# Aronszajn's intermediate Hamiltonians, which keep a few squares of a positive perturbation: one C–N σ bond and one N–O σ bond of oxaziridine

Oxaziridine (CH₃NO, SMILES C1NO1). Bond lengths in Å: C–N 1.41; N–O 1.42. We keep 4 electrons in 4 localized RHF/6-31G* orbitals, and freeze the other 20. Filled in the mean field: 1 = σ(N–O), 2 = σ(C–N). Empty: 3 = σ*(N–O), 4 = σ*(C–N). The exchange integrals (pq|pq) listed below are rounded up, to keep the repulsion positive.

H = Σ h_pq E_pq + ½ Σ (pq|rs) (E_pq E_rs − δ_qr E_ps), where E_pq = a†_p↑ a_q↑ + a†_p↓ a_q↓. It is defined by these rounded integrals, in units of 5 millihartree, with h_pq = h_qp and (pq|rs) = (qp|rs) = (rs|pq). Any others are zero.
h11 = −525, h22 = −496, h33 = −347, h44 = −302, h12 = −62, h13 = −26, h14 = 9, h23 = −19, h24 = 36, h34 = 4
(11|11) = 151, (11|22) = 97, (11|33) = 137, (11|44) = 92, (22|22) = 147, (22|33) = 100, (22|44) = 130, (33|33) = 138, (33|44) = 96, (44|44) = 127
(12|12) = 5, (13|13) = 40, (14|14) = 3, (23|23) = 5, (24|24) = 34, (34|34) = 5
(11|12) = 7, (11|13) = −9, (11|14) = −7, (11|23) = 6, (11|24) = −14, (11|34) = −2, (22|12) = 7, (22|13) = 20, (22|23) = 6, (22|24) = −10, (22|34) = −5, (33|12) = 4, (33|13) = 1, (33|14) = −6, (33|23) = 5, (33|24) = −21, (33|34) = −2, (44|12) = 6, (44|13) = 17, (44|14) = 1, (44|23) = 4, (44|24) = −3, (44|34) = −5
(12|14) = −2, (12|23) = 4, (12|24) = 2, (12|34) = −3, (13|14) = 2, (13|23) = −1, (13|24) = −14, (13|34) = −4, (14|23) = −3, (14|24) = 1, (14|34) = 2, (23|34) = −4, (24|34) = 1

Proved bounds are rounded outwards, and the gaps between them come from the printed numbers. Means, estimates and other approximate numbers below are rounded one at a time, so a list of them can miss its exact total in the last digit, and one that shows as zero may just be small.

Let E be the lowest energy of 4 electrons in a singlet. The plan is to write H = B + V, where B's spectrum is known and V is positive, and then to keep just enough of V. We use the whole space to decide what to keep. But the proof needs V's action on only a few states, so it also works when there are infinitely many, provided that B has only finitely many levels, and no continuum, below E. Write n1 = E_11, T12 = E_12 + E_21 and so on.

## A trial state

H is small enough to diagonalize numerically, so we use the ground state and its energy to choose a short trial state, allowing up to nine configurations and 30 determinants in all. For an upper bound, mix these configurations, where |↑↓20⟩ means a†_1↑ a†_2↓ a†_3↑ a†_3↓ acting on the vacuum, and so on:
φ1 = |2200⟩
φ2 = |0220⟩
φ3 = |2002⟩
φ4 = |↑↑↓↓⟩ + |↑↓↑↓⟩ − 2|↑↓↓↑⟩ − 2|↓↑↑↓⟩ + |↓↑↓↑⟩ + |↓↓↑↑⟩
φ5 = |↑↓20⟩ − |↓↑20⟩
φ6 = |02↑↓⟩ − |02↓↑⟩
φ7 = |0022⟩
φ8 = |2020⟩
φ9 = |↑↓02⟩ − |↓↑02⟩
The determinant |2200⟩ has the energy −2·525 − 2·496 + 151 + 147 + 4·97 − 2·5 = −1366. By the Slater–Condon rules, the lower triangle of ⟨φi|H + 1366|φj⟩ is
φ1: 0
φ2: 40, 355
φ3: 34, 0, 352
φ4: 84, 66, 66, 4584
φ5: 2, −92, 0, −42, 640
φ6: 4, −16, 0, −276, −6, 788
φ7: 0, 34, 40, 84, 2, 0, 707
φ8: 5, 5, 5, −18, −92, 0, 3, 379
φ9: −2, 0, −88, −48, 10, 16, −2, 0, 754
Take ψ = 500 φ1 − 57 φ2 − 47 φ3 − 8 φ4 − 11 φ5 − 6 φ6 + 6 φ7 − 8 φ8 − 4 φ9. Then ⟨ψ|H + 1366|ψ⟩ = −2386273 and ⟨ψ|ψ⟩ = 256672, so E ≤ −1366 − 2386273/256672 ≤ −1375.29.

## Choosing the solvable part

Taking V to be the whole repulsion would leave a lowest energy of about −2064, which is far too low. So put only the repulsion of the density's fluctuation into V. That is ½ Σ (pq|rs) δE_pq δE_rs, with each δE measured from its mean in φ1, and an exact Cholesky factorization shows that it is a sum of squares. What it leaves of H is
−984 − 128.5 n1 − 103.5 n2 + 33 n3 + 57.5 n4 − 41 T12 − 3 T13 − T14 − T23 − 2.5 T24 − 7.5 T34
Squaring a_p ± a_q and its adjoint bounds each ±T_pq by n_p + n_q, by 4 − n_p − n_q, and so by 2. Use the first if φ1 has fewer than two electrons in p and q, the second if it has more, and otherwise 2. Putting those squares into V too leaves
B = −1163 − 87.5 n1 − 62.5 n2 + 25.5 n3 + 50 n4

From here on, measure energies from −1366, so that the upper bound from ψ is −9.29. With the occupations written in a row, the lowest of B's 20 singlet levels are
−97 for 2200, −9 for 2110, 15.5 for 2101, 16 for 1210
Each square that we keep will have rank one, so adding it to B can lift only one level past a given energy. So a tight bound needs a square for each level of B below E. If no level lies between E and the energy of ψ, that is one square.

## Keeping one square

Since V = H − B is positive, the Cauchy–Schwarz inequality gives V ≥ V|ψ⟩⟨ψ|V/⟨ψ|V|ψ⟩. More generally, for several states u,
V ≥ Σ V|u_j⟩ (S⁻¹)_jk ⟨u_k|V, with S_jk = ⟨u_j|V|u_k⟩,
because the difference is (1 − R)† V (1 − R), for R = Σ |u_j⟩ (S⁻¹)_jk ⟨u_k|V. Call B plus the right-hand side H′. It acts on each u just as H does, so it is best to start with a good trial state.
For the normalized ψ, V has a mean of about 81.8, and Vψ has a length of about 89.8, with 93% of its weight on 2200, 3.0% on 0220 and 2.0% on 2002, leaving out any smaller parts.

The lowest levels of H′ are now about −11.83, −6.68 and 15.56. In its lowest state, the part of V that has been left out has a mean of about 72.12.

## The second square

Let w be the lowest state of H′, normalized, and V′ the part of V that is left out. Adding a state χ to the u raises the energy of w by ⟨χ|V′|w⟩²/⟨χ|V′|χ⟩, but the lowest level can't rise past the present second one. For each new square, we evaluate that formula for every configuration of up to six determinants that the u don't already span. The leading candidates are those in the top three, either by that formula or by their weight in w. Here are the leading candidates out of 20 configurations, with computed values.

|2200⟩: weight 0.547 in w, raises its energy by 0.26, new lowest level −11.73
|2↑↓0⟩ − |2↓↑0⟩: weight 0.437 in w, raises its energy by 71.73, new lowest level −9.59
|20↑↓⟩ − |20↓↑⟩: weight 0.001 in w, raises its energy by 1.02, new lowest level −11.51
|↑2↓0⟩ − |↓2↑0⟩: weight 0.000 in w, raises its energy by 4.94, new lowest level −11.29
|0220⟩: weight 0.006 in w, raises its energy by 0.01, new lowest level −11.82

Take χ1 = |2↑↓0⟩ − |2↓↑0⟩. For the normalized χ1, V has a mean of about 161.0, and Vχ1 has a length of about 169.2, with 91% of its weight on 2110, 6.2% on 1210 and 1.7% on 1120, leaving out any smaller parts.

The lowest levels of H′ are now about −9.59, 14.08 and 15.59. In its lowest state, the part of V that has been left out has a mean of about 0.72.
The lowest level is now within about 12% of the upper bound, which is our rule for stopping.

## Proving the bound

Completing squares in two different orders shows that the number of levels of H′ below L is the number of levels of B below L, less the number of negative eigenvalues of the Weinstein–Aronszajn matrix
W_jk = S_jk + ⟨u_j|V (B − L)⁻¹ V|u_k⟩.
Take L = −9.59, which has one level of B below it. With the states as written, and not normalized, the lower triangle of W is about
ψ: 2871369
χ1: −503665.5, 88346.41
Gaussian elimination in exact arithmetic, on the unrounded matrix, gives pivots of about 2871369 and −1.3, of which one is negative. So H′ has no level below L, and E ≥ −1366 − 9.59 = −1375.59.

## Result

So −1375.59 ≤ E ≤ −1375.29 is proved for this Hamiltonian. The window is 0.30 wide (about 1.5 millihartree), against the 9.29 by which the upper bound lies below the mean-field determinant. Diagonalizing in floating point gives E ≈ −1375.42, which isn't part of the proof.

# The same method for 5 electrons in 4 orbitals of the radical cation of disulfur monoxide

OS₂⁺, the radical cation of disulfur monoxide (SMILES O=S=S, with its heavy atoms numbered from the left). Bond lengths in Å: S2–S3 2.00. We keep 5 electrons in 4 localized ROHF/cc-pVDZ orbitals of the doublet, and freeze the other 34. Filled in the mean field: 1 = s(S3), 2 = σ(S2–S3). Half filled: 3 = p(S3). Empty: 4 = σ*(S2–S3). The exchange integrals (pq|pq) listed below are rounded up, to keep the repulsion positive.

H = Σ h_pq E_pq + ½ Σ (pq|rs) (E_pq E_rs − δ_qr E_ps), where E_pq = a†_p↑ a_q↑ + a†_p↓ a_q↓. It is defined by these rounded integrals, in units of 10 millihartree, with h_pq = h_qp and (pq|rs) = (qp|rs) = (rs|pq). Any others are zero.
h11 = −278, h22 = −276, h33 = −236, h44 = −191, h12 = −24, h14 = 9, h23 = 2, h24 = 22, h34 = 1
(11|11) = 56, (11|22) = 36, (11|33) = 48, (11|44) = 36, (22|22) = 60, (22|33) = 39, (22|44) = 45, (33|33) = 48, (33|44) = 36, (44|44) = 40
(12|12) = 3, (13|13) = 10, (14|14) = 5, (23|23) = 3, (24|24) = 10, (34|34) = 2
(11|12) = −1, (11|14) = 3, (11|24) = −10, (22|12) = 4, (22|14) = −6, (22|23) = −1, (22|24) = 1, (33|12) = 2, (33|14) = −2, (33|24) = −8, (44|12) = 2, (44|14) = −3, (44|24) = 1
(12|14) = −3, (12|24) = −1, (13|23) = 2, (13|34) = −2, (14|24) = −1, (23|34) = −2

Let E be the lowest energy of 5 electrons in a doublet.

## A trial state

H is small enough to diagonalize numerically, so we use the ground state and its energy to choose a short trial state, allowing up to nine configurations and 30 determinants in all. For an upper bound, mix these configurations, where |22↑0⟩ means a†_1↑ a†_1↓ a†_2↑ a†_2↓ a†_3↑ acting on the vacuum, and so on:
φ1 = |22↑0⟩
φ2 = |20↑2⟩
φ3 = |02↑2⟩
φ4 = |2↑↑↓⟩ − |2↑↓↑⟩
φ5 = |↑↓↑2⟩ − |↓↑↑2⟩
φ6 = |↑2↓↑⟩ − |↓2↑↑⟩
φ7 = |220↑⟩
φ8 = |2↑20⟩
The determinant |22↑0⟩ has the energy −2·278 − 2·276 − 236 + 56 + 60 + 4·36 + 2·48 + 2·39 − 2·3 − 10 − 3 = −929. By the Slater–Condon rules, the lower triangle of ⟨φi|H + 929|φj⟩ is
φ1: 0
φ2: 10, 141
φ3: 5, 3, 164
φ4: 4, −2, −3, 127
φ5: 2, −38, −28, 7, 267
φ6: −3, −1, 9, −22, 10, 165
φ7: 1, 0, 0, −1, 0, 0, 31
φ8: −1, 0, 0, 2, 0, 0, 2, 45
Take ψ = 200 φ1 − 15 φ2 − 7 φ3 − 6 φ4 − 4 φ5 + 3 φ6 − 7 φ7 + 5 φ8. Then ⟨ψ|H + 929|ψ⟩ = −48320 and ⟨ψ|ψ⟩ = 40470, so E ≤ −929 − 48320/40470 ≤ −930.19.

## Choosing the solvable part

Taking V to be the whole repulsion would leave a lowest energy of about −1355, which is far too low. So put only the repulsion of the density's fluctuation into V. That is ½ Σ (pq|rs) δE_pq δE_rs, with each δE measured from its mean in φ1, and an exact Cholesky factorization shows that it is a sum of squares. What it leaves of H is
−574 − 83 n1 − 83 n2 − 45.5 n3 − 21.5 n4 − 18 T12 + 2.5 T14 + 0.5 T23 − 2.5 T24 + T34
Squaring a_p ± a_q and its adjoint bounds each ±T_pq by n_p + n_q, by 4 − n_p − n_q, and so by 2. Use the first if φ1 has fewer than two electrons in p and q, the second if it has more, and otherwise 2. Putting those squares into V too leaves
B = −658 − 65 n1 − 64.5 n2 − 46 n3 − 22.5 n4

From here on, measure energies from −929, so that the upper bound from ψ is −1.19. With the occupations written in a row, the lowest of B's 20 doublet levels are
−34 for 2210, −15.5 for 2120, −15 for 1220, −10.5 for 2201, 8 for 2111 (two states), 8.5 for 1211 (two states), 26.5 for 2021
Each square that we keep will have rank one, so adding it to B can lift only one level past a given energy. So a tight bound needs a square for each level of B below E. If no level lies between E and the energy of ψ, that is four squares.

## Keeping one square

For the normalized ψ, V has a mean of about 32.0, and Vψ has a length of about 32.9, with 98% of its weight on 2210, leaving out any smaller parts.

The lowest levels of H′ are now about −15.51, −15.01 and −10.51. In its lowest state, the part of V that has been left out has a mean of about 60.97.

## The second square

Here are the leading candidates out of 20 configurations, with computed values.

|22↑0⟩: weight 0.001 in w, raises its energy by 2.51, new lowest level −15.08
|2↑20⟩: weight 0.999 in w, raises its energy by 60.96, new lowest level −15.05
|↑220⟩: weight 0.000 in w, raises its energy by 7.01, new lowest level −15.45

Take χ1 = |2↑20⟩. For the normalized χ1, V has a mean of about 60.5, and Vχ1 has a length of about 64.7, with 87% of its weight on 2120, 8.6% on 1220 and 1.9% on 2021, leaving out any smaller parts.

The lowest levels of H′ are now about −15.05, −10.52 and −1.20. In its lowest state, the part of V that has been left out has a mean of about 44.54.

## The third square

|22↑0⟩: weight 0.000 in w, raises its energy by 0.00, new lowest level −15.05
|20↑2⟩: weight 0.000 in w, raises its energy by 0.00, new lowest level −15.05
|↑220⟩: weight 0.908 in w, raises its energy by 44.54, new lowest level −10.52
|↑022⟩: weight 0.000 in w, raises its energy by 0.78, new lowest level −14.72
|022↑⟩: weight 0.000 in w, raises its energy by 0.23, new lowest level −14.98

Take χ2 = |↑220⟩. For the normalized χ2, V has a mean of about 55.0, and Vχ2 has a length of about 59.4, with 86% of its weight on 1220, 10% on 2120 and 2.8% on 1022, leaving out any smaller parts.

The lowest levels of H′ are now about −10.52, −1.21 and 7.96. In its lowest state, the part of V that has been left out has a mean of about 41.38.

## The fourth square

|22↑0⟩: weight 0.002 in w, raises its energy by 2.73, new lowest level −9.55
|220↑⟩: weight 0.997 in w, raises its energy by 41.38, new lowest level −1.21
|20↑2⟩: weight 0.000 in w, raises its energy by 0.00, new lowest level −10.52
|022↑⟩: weight 0.000 in w, raises its energy by 1.08, new lowest level −10.22

Take χ3 = |220↑⟩. For the normalized χ3, V has a mean of about 41.5, and Vχ3 has a length of about 43.6, with 90% of its weight on 2201, 5.3% on 0221 and 2.6% on 2102, leaving out any smaller parts.

The lowest levels of H′ are now about −1.21, 7.94 and 7.98. In its lowest state, the part of V that has been left out has a mean of about 0.08.
The lowest level is now within about 12% of the upper bound, which is our rule for stopping.

## Proving the bound

Take L = −1.22, which has four levels of B below it. With the states as written, and not normalized, the lower triangle of W is about
ψ: −839.9
χ1: −111.8, −217.0
χ2: −299.7, −137.5, −187.4
χ3: 3.607, −18.19, −18.40, −138.8
Gaussian elimination in exact arithmetic, on the unrounded matrix, gives pivots of about −840, −202, −33 and −134, of which four are negative. So H′ has no level below L, and E ≥ −929 − 1.22 = −930.22.

## Result

So −930.22 ≤ E ≤ −930.19 is proved for this Hamiltonian. The window is 0.03 wide (about 0.30 millihartree), against the 1.19 by which the upper bound lies below the mean-field determinant. Diagonalizing in floating point gives E ≈ −930.20, which isn't part of the proof.

# The same method for 6 electrons in 5 orbitals of the molecule B1CCS1

The molecule C₂H₅BS (SMILES B1CCS1, with its heavy atoms numbered from the left). Bond lengths in Å: B–H5 1.16. We keep 6 electrons in 5 localized RHF/6-31G orbitals, and freeze the other 32. Filled in the mean field: 1 = sp(S), 2 = σ(B–H5), 3 = p(S). Empty: 4 = p(B), 5 = σ*(B–H5). The exchange integrals (pq|pq) listed below are rounded up, to keep the repulsion positive.

H = Σ h_pq E_pq + ½ Σ (pq|rs) (E_pq E_rs − δ_qr E_ps), where E_pq = a†_p↑ a_q↑ + a†_p↓ a_q↓. It is defined by these rounded integrals, in units of 10 millihartree, with h_pq = h_qp and (pq|rs) = (qp|rs) = (rs|pq). Any others are zero.
h11 = −237, h22 = −206, h33 = −206, h44 = −164, h55 = −122, h12 = 1, h15 = 1, h25 = −6, h34 = 8
(11|11) = 58, (11|22) = 19, (11|33) = 42, (11|44) = 26, (11|55) = 20, (22|22) = 63, (22|33) = 23, (22|44) = 40, (22|55) = 61, (33|33) = 43, (33|44) = 30, (33|55) = 24, (44|44) = 45, (44|55) = 41, (55|55) = 62
(12|12) = 1, (13|13) = 7, (14|14) = 2, (15|15) = 1, (23|23) = 1, (24|24) = 4, (25|25) = 15, (34|34) = 6, (35|35) = 1, (45|45) = 3
(11|15) = −1, (11|25) = 2, (11|34) = −8, (22|12) = −1, (22|25) = −5, (22|34) = 6, (33|25) = 3, (33|34) = −6, (44|25) = 7, (44|34) = 6, (55|12) = −1, (55|25) = −6, (55|34) = 6
(13|14) = −3, (23|24) = 1, (23|45) = 1, (24|35) = 1, (24|45) = 3, (25|34) = 1, (35|45) = 1

Let E be the lowest energy of 6 electrons in a singlet.

## A trial state

H is small enough to diagonalize numerically, so we use the ground state and its energy to choose a short trial state, allowing up to nine configurations and 30 determinants in all. For an upper bound, mix these configurations, where |22↑↓0⟩ means a†_1↑ a†_1↓ a†_2↑ a†_2↓ a†_3↑ a†_4↓ acting on the vacuum, and so on:
φ1 = |22200⟩
φ2 = |20202⟩
φ3 = |22020⟩
φ4 = |20220⟩
φ5 = |2↑↓↑↓⟩ − |2↑↓↓↑⟩ − |2↓↑↑↓⟩ + |2↓↑↓↑⟩
φ6 = |22↑↓0⟩ − |22↓↑0⟩
φ7 = |2↑20↓⟩ − |2↓20↑⟩
φ8 = |02220⟩
The determinant |22200⟩ has the energy −2·237 − 2·206 − 2·206 + 58 + 63 + 43 + 4·19 + 4·42 + 4·23 − 2·1 − 2·7 − 2·1 = −816. By the Slater–Condon rules, the lower triangle of ⟨φi|H + 816|φj⟩ is
φ1: 0
φ2: 15, 175
φ3: 6, 0, 94
φ4: 4, 3, 1, 110
φ5: −4, 2, 2, 2, 460
φ6: 0, 0, 24, −2, −12, 78
φ7: −2, −4, 0, 6, 0, 2, 202
φ8: 2, 0, 7, 1, 0, 6, 0, 165
Take ψ = 100 φ1 − 8 φ2 − 7 φ3 − 3 φ4 + φ5 + 2 φ6 + φ7 − φ8. Then ⟨ψ|H + 816|ψ⟩ = −18931 and ⟨ψ|ψ⟩ = 10137, so E ≤ −816 − 18931/10137 ≤ −817.86.

## Choosing the solvable part

Taking V to be the whole repulsion would leave a lowest energy of about −1302, which is far too low. So put only the repulsion of the density's fluctuation into V. That is ½ Σ (pq|rs) δE_pq δE_rs, with each δE measured from its mean in φ1, and an exact Cholesky factorization shows that it is a sum of squares. What it leaves of H is
−664 − 33.5 n1 − 38 n2 − 19 n3 − 2 n4 + 47 n5 − 0.5 T12 − 0.5 T15 − 2 T25 − 7.5 T34
Squaring a_p ± a_q and its adjoint bounds each ±T_pq by n_p + n_q, by 4 − n_p − n_q, and so by 2. Use the first if φ1 has fewer than two electrons in p and q, the second if it has more, and otherwise 2. Putting those squares into V too leaves
B = −686 − 33 n1 − 37.5 n2 − 19 n3 − 2 n4 + 47 n5

From here on, measure energies from −816, so that the upper bound from ψ is −1.86. With the occupations written in a row, the lowest of B's 50 singlet levels are
−49 for 22200, −32 for 22110, −18 for 12210, −15 for 22020, −13.5 for 21210, −1 for 12120, 3.5 for 21120, 13 for 02220
Each square that we keep will have rank one, so adding it to B can lift only one level past a given energy. So a tight bound needs a square for each level of B below E. If no level lies between E and the energy of ψ, that is five squares.

## Keeping one square

For the normalized ψ, V has a mean of about 45.8, and Vψ has a length of about 48.1, with 95% of its weight on 22200 and 4.7% on 20202, leaving out any smaller parts.

The lowest levels of H′ are now about −32.01, −18.00 and −15.08. In its lowest state, the part of V that has been left out has a mean of about 70.96.

## The second square

Here are the leading candidates out of 50 configurations, with computed values.

|22200⟩: weight 0.001 in w, raises its energy by 0.61, new lowest level −31.87
|22↑↓0⟩ − |22↓↑0⟩: weight 0.999 in w, raises its energy by 70.96, new lowest level −18.00
|22020⟩: weight 0.000 in w, raises its energy by 2.57, new lowest level −31.67
|20↑↓2⟩ − |20↓↑2⟩: weight 0.000 in w, raises its energy by 2.88, new lowest level −30.07

Take χ1 = |22↑↓0⟩ − |22↓↑0⟩. For the normalized χ1, V has a mean of about 71.0, and Vχ1 has a length of about 74.8, with 90% of its weight on 22110, 5.1% on 22020 and 4.0% on 20112, leaving out any smaller parts.

The lowest levels of H′ are now about −18.00, −16.26 and −13.50. In its lowest state, the part of V that has been left out has a mean of about 77.00.

## The third square

|22200⟩: weight 0.000 in w, raises its energy by 0.00, new lowest level −18.00
|22↑0↓⟩ − |22↓0↑⟩: weight 0.000 in w, raises its energy by 0.00, new lowest level −18.00
|↑22↓0⟩ − |↓22↑0⟩: weight 1.000 in w, raises its energy by 77.00, new lowest level −16.26
|↑2↓20⟩ − |↓2↑20⟩: weight 0.000 in w, raises its energy by 2.24, new lowest level −17.74
|↑02↓2⟩ − |↓02↑2⟩: weight 0.000 in w, raises its energy by 2.68, new lowest level −16.26

Take χ2 = |↑22↓0⟩ − |↓22↑0⟩. For the normalized χ2, V has a mean of about 77.0, and Vχ2 has a length of about 80.5, with 92% of its weight on 12210, 4.5% on 12120 and 3.5% on 10212, leaving out any smaller parts.

The lowest levels of H′ are now about −16.26, −13.50 and −1.99. In its lowest state, the part of V that has been left out has a mean of about 96.27.

## The fourth square

|22200⟩: weight 0.009 in w, raises its energy by 50.73, new lowest level −13.50
|22020⟩: weight 0.904 in w, raises its energy by 96.24, new lowest level −13.50
|20022⟩: weight 0.000 in w, raises its energy by 1.80, new lowest level −15.21
|02220⟩: weight 0.000 in w, raises its energy by 0.35, new lowest level −16.21

Take χ3 = |22020⟩. For the normalized χ3, V has a mean of about 109.0, and Vχ3 has a length of about 111.9, with 95% of its weight on 22020, 2.3% on 22110 and 1.8% on 20022, leaving out any smaller parts.

The lowest levels of H′ are now about −13.50, −1.99 and −1.92. In its lowest state, the part of V that has been left out has a mean of about 58.50.

## The fifth square

|22200⟩: weight 0.000 in w, raises its energy by 0.00, new lowest level −13.50
|22↑0↓⟩ − |22↓0↑⟩: weight 0.000 in w, raises its energy by 0.01, new lowest level −13.50
|2↑2↓0⟩ − |2↓2↑0⟩: weight 1.000 in w, raises its energy by 58.50, new lowest level −1.99
|2↑↓20⟩ − |2↓↑20⟩: weight 0.000 in w, raises its energy by 0.01, new lowest level −13.50
|202↑↓⟩ − |202↓↑⟩: weight 0.000 in w, raises its energy by 3.16, new lowest level −11.70

Take χ4 = |2↑2↓0⟩ − |2↓2↑0⟩. For the normalized χ4, V has a mean of about 58.5, and Vχ4 has a length of about 60.2, with 94% of its weight on 21210 and 5.4% on 20211, leaving out any smaller parts.

The lowest levels of H′ are now about −1.99, −1.92 and 3.49. In its lowest state, the part of V that has been left out has a mean of about 116.07.
The lowest level is now within about 12% of the upper bound, which is our rule for stopping.

## Proving the bound

Take L = −2, which has five levels of B below it. With the states as written, and not normalized, the lower triangle of W is about
ψ: −916
χ1: 95.8, −232
χ2: 0, 0, −5.31
χ3: 252, −231, 0, −810
χ4: 0, 0, 0, 0, −472
Gaussian elimination in exact arithmetic, on the unrounded matrix, gives pivots of about −916, −222, −5.3, −551 and −472, of which five are negative. So H′ has no level below L, and E ≥ −816 − 2 = −818.

## Result

So −818.00 ≤ E ≤ −817.86 is proved for this Hamiltonian. The window is 0.14 wide (about 1.4 millihartree), against the 1.86 by which the upper bound lies below the mean-field determinant. Diagonalizing in floating point gives E ≈ −817.89, which isn't part of the proof.